Order of two Bloch levels at k = (0, 0, 1) in a body-centred tetragonal lattice with space group I4₁

A particle in the infinite continuum has H = −∇² + V, with

V = −0.2 C₁ + 0.2 C₂ + 0.1 C₃
C₁ = cos x sin z + cos y cos z
C₂ = sin x sin y
C₃ = sin 4z

The coordinates are the phases bᵢ·r of the conventional cell's reciprocal basis, so ∇² = ∂x² + ∂y² + 0.25∂z², with energies in units of ħ²b₁²/2m. Reciprocal vectors G = (h, j, l) have integer entries with h + j + l even, and |G|² = h² + j² + 0.25l².

At Bloch vector k = (0, 0, 1), sector A is odd under (x, y, z) → (−y, x + π, z + π/2). Sector B is even under (−y, x + π, z + π/2). Bound their lowest levels, E_A and E_B, and Δ = E_B − E_A.

Bounds are rounded outwards (lower ones down, upper ones up). Percentages and bounds on Δ come from the printed numbers.

Term by term V ≥ −(0.2×2 + 0.2×1 + 0.1×1) = −0.7, and subdividing the cell proves V ≥ v = −0.392.

Sector A has symmetrized waves of kinetic energy 1, 2, 2, …, of which 15 are needed.

function | kinetic energy t | mean square
f₁ = sin x + sin y | 1 | 1
f₂ = sin x sin 2z − sin y sin 2z | 2 | 1/2
f₃ = sin x cos 2z − sin y cos 2z | 2 | 1/2
f₄ = sin(x + y) sin z + sin(x − y) cos z | 2.25 | 1/2
f₅ = sin(x + y) cos z − sin(x − y) sin z | 2.25 | 1/2
f₆ = sin 2x sin z + sin 2y cos z | 4.25 | 1/2
f₇ = sin 2x cos z − sin 2y sin z | 4.25 | 1/2
f₈ = sin(x + y) cos 3z + sin(x − y) sin 3z | 4.25 | 1/2
f₉ = sin(2x + y) + sin(x − 2y) | 5 | 1
f₁₀ = sin(2x − y) − sin(x + 2y) | 5 | 1
f₁₁ = sin x sin 4z + sin y sin 4z | 5 | 1/2
f₁₂ = sin(2x + y) cos 2z − sin(x − 2y) cos 2z | 6 | 1/2
f₁₃ = sin(2x − y) sin 2z + sin(x + 2y) sin 2z | 6 | 1/2
f₁₄ = sin(2x + 2y) sin z − sin(2x − 2y) cos z | 8.25 | 1/2
f₁₅ = sin(x + y) cos 5z − sin(x − y) sin 5z | 8.25 | 1/2

C₁f₁ = (1/2) f₄ + (1/2) f₅ + (1/2) f₆
C₂f₁ = (1/2) f₁ − (1/4) f₉ + (1/4) f₁₀
C₃f₁ = f₁₁
Vf₁ = 0.1 f₁ − 0.1 f₄ − 0.1 f₅ − 0.1 f₆ − 0.05 f₉ + 0.05 f₁₀ + 0.1 f₁₁
C₁f₄ = (1/4) f₁ + (1/4) f₂ + (1/4) f₃ + (1/4) f₉ − (1/4) f₁₂ + (1/4) f₁₃
C₂f₄ = (1/4) f₆ − (1/4) f₇ − (1/4) f₁₄
C₃f₄ = (1/2) f₈ − (1/2) f₁₅
Vf₄ = −0.05 f₁ − 0.05 f₂ − 0.05 f₃ + 0.05 f₆ − 0.05 f₇ + 0.05 f₈ − 0.05 f₉ + 0.05 f₁₂ − 0.05 f₁₃ − 0.05 f₁₄ − 0.05 f₁₅

So f₁ has energy θ = 1 + 0.1 = 1.1, and squared couplings (after normalization) w₄ = 0.1²/2 = 0.005, w₅ = 0.1²/2 = 0.005, w₆ = 0.1²/2 = 0.005, w₉ = 0.05² = 0.0025, w₁₀ = 0.05² = 0.0025 and w₁₁ = 0.1²/2 = 0.005. Orthogonal to f₁ and f₄, H ≥ t + v ≥ 2 − 0.392 = 1.608. So E = 1.0845 is a lower bound if the Schur complement of H − E on f₁ and f₄ is nonnegative. Each other function lowers that by at most the product of its couplings over t + v − E, which leaves [[a, b], [b, c]], with
a = 0.0155 − 0.005/0.7735 − 0.005/2.7735 − 0.01/3.5235 ≥ 0.00439
c = 0.58275 − 0.0025/0.5235 − 0.00375/2.7735 − 0.0025/3.5235 − 0.0025/4.5235 − 0.0025/6.7735 ≥ 0.57499
|b| = |−0.05 + 0.0025/2.7735 − 0.0025/3.5235| ≤ 0.04981
As a > 0 and ac ≥ b², E_A ≥ 1.0845. From above, f₁ + u f₄ has energy (1.1 − 0.1 u + 1.125 u²)/(1 + 0.5 u²), and u = 0.087 gives E_A ≤ 1.0957.

Sector B starts at t = 1, 2, 2, …, of which 15 are needed.

function | t | mean square
g₁ = sin x − sin y | 1 | 1
g₂ = sin x sin 2z + sin y sin 2z | 2 | 1/2
g₃ = sin x cos 2z + sin y cos 2z | 2 | 1/2
g₄ = sin(x + y) sin z − sin(x − y) cos z | 2.25 | 1/2
g₅ = sin(x + y) cos z + sin(x − y) sin z | 2.25 | 1/2
g₆ = sin 2x sin z − sin 2y cos z | 4.25 | 1/2
g₇ = sin 2x cos z + sin 2y sin z | 4.25 | 1/2
g₈ = sin(x + y) cos 3z − sin(x − y) sin 3z | 4.25 | 1/2
g₉ = sin(2x + y) − sin(x − 2y) | 5 | 1
g₁₀ = sin(2x − y) + sin(x + 2y) | 5 | 1
g₁₁ = sin x sin 4z − sin y sin 4z | 5 | 1/2
g₁₂ = sin(2x + y) cos 2z + sin(x − 2y) cos 2z | 6 | 1/2
g₁₃ = sin(2x − y) sin 2z − sin(x + 2y) sin 2z | 6 | 1/2
g₁₄ = sin(2x + 2y) sin z + sin(2x − 2y) cos z | 8.25 | 1/2
g₁₅ = sin(x + y) cos 5z + sin(x − y) sin 5z | 8.25 | 1/2

C₁g₁ = −(1/2) g₄ + (1/2) g₅ + (1/2) g₆
C₂g₁ = −(1/2) g₁ − (1/4) g₉ + (1/4) g₁₀
C₃g₁ = g₁₁
Vg₁ = −0.1 g₁ + 0.1 g₄ − 0.1 g₅ − 0.1 g₆ − 0.05 g₉ + 0.05 g₁₀ + 0.1 g₁₁
C₁g₄ = −(1/4) g₁ + (1/4) g₂ − (1/4) g₃ + (1/4) g₉ − (1/4) g₁₂ − (1/4) g₁₃
C₂g₄ = (1/4) g₆ + (1/4) g₇ − (1/4) g₁₄
C₃g₄ = (1/2) g₈ − (1/2) g₁₅
Vg₄ = 0.05 g₁ − 0.05 g₂ + 0.05 g₃ + 0.05 g₆ + 0.05 g₇ + 0.05 g₈ − 0.05 g₉ + 0.05 g₁₂ + 0.05 g₁₃ − 0.05 g₁₄ − 0.05 g₁₅

Here θ = 1 − 0.1 = 0.9, and w₄ = 0.1²/2 = 0.005, w₅ = 0.1²/2 = 0.005, w₆ = 0.1²/2 = 0.005, w₉ = 0.05² = 0.0025, w₁₀ = 0.05² = 0.0025 and w₁₁ = 0.1²/2 = 0.005. Keeping g₁ and g₄, with E = 0.8867 below 2 − 0.392:
a = 0.0133 − 0.005/0.9713 − 0.005/2.9713 − 0.01/3.7213 ≥ 0.00378
c = 0.68165 − 0.0025/0.7213 − 0.00375/2.9713 − 0.0025/3.7213 − 0.0025/4.7213 − 0.0025/6.9713 ≥ 0.67536
|b| = |0.05 + 0.0025/2.9713 − 0.0025/3.7213| ≤ 0.05017
As a > 0 and ac ≥ b², E_B ≥ 0.8867. From above, g₁ + u g₄ has energy (0.9 + 0.1 u + 1.125 u²)/(1 + 0.5 u²), and u = −0.074 gives E_B ≤ 0.8964.

So far −0.209 ≤ Δ ≤ −0.1881, which already puts B lower. Now let P project on a sector's n functions of least kinetic energy, listed above or not. Ritz's upper bound ignores the rest. Schur's lower bound keeps the couplings to them, but lowers V to −0.392 among them. Aronszajn's lowers W = V + 0.392 ≥ 0 to WP(PWP)⁻¹PW, and also bounds the second level, which Temple's inequality needs.

sector | n | Ritz (upper) | Schur | Aronszajn | Temple | (upper − best lower)/splitting | time
A | 1 | 1.100 | 1.082 | 1.083 | 1.050 | 8.6% | 5 ms
A | 3 | 1.100 | 1.082 | 1.083 | 1.064 | 8.6% | 4 ms
A | 9 | 1.0901 | 1.0869 | 1.0869 | 1.0753 | 1.6% | 5 ms
A | 23 | 1.0872836 | 1.0872810 | 1.0872810 | 1.0872544 | 0.0013% | 6 ms
B | 1 | 0.900 | 0.885 | 0.886 | 0.864 | 7.0% | 4 ms
B | 3 | 0.900 | 0.885 | 0.886 | 0.873 | 7.0% | 4 ms
B | 9 | 0.8910 | 0.8884 | 0.8884 | 0.8826 | 1.3% | 4 ms
B | 23 | 0.8886000 | 0.8885977 | 0.8885977 | 0.8885824 | 0.0012% | 5 ms

Hence −0.1986859 ≤ Δ ≤ −0.1986810, and B is lower. Among all the levels at this k (uncertified), E_A is band 6 and E_B is band 3.

First-order perturbation theory gives Δ = −0.2. Second order gives 1.1 − 0.01/1.25 − 0.005/3.25 − 0.01/4 ≈ 1.08796 for A, which is provably too high, by about 0.34% of |Δ|. For B it gives 0.9 − 0.01/1.25 − 0.005/3.25 − 0.01/4 ≈ 0.88796, which is provably too low, by about 0.32% of |Δ|.

Against E_A ≈ 1.087281 (from a more precise calculation), at n = 9 the Ritz value, 1.090020, is 0.002739 too high and the Schur bound, 1.086927, is 0.000354 too low. The omitted part of the state has mean kinetic energy 5.01 and mean potential 0.06 (uncertified), where the bound assumes −0.392. Giving every omitted function the least of their kinetic energies, 5, makes the Schur bound 1.086917, which changes its error by under 5%. Using the floor −0.7 instead makes the Schur bound 1.086631, which multiplies its error by 1.8.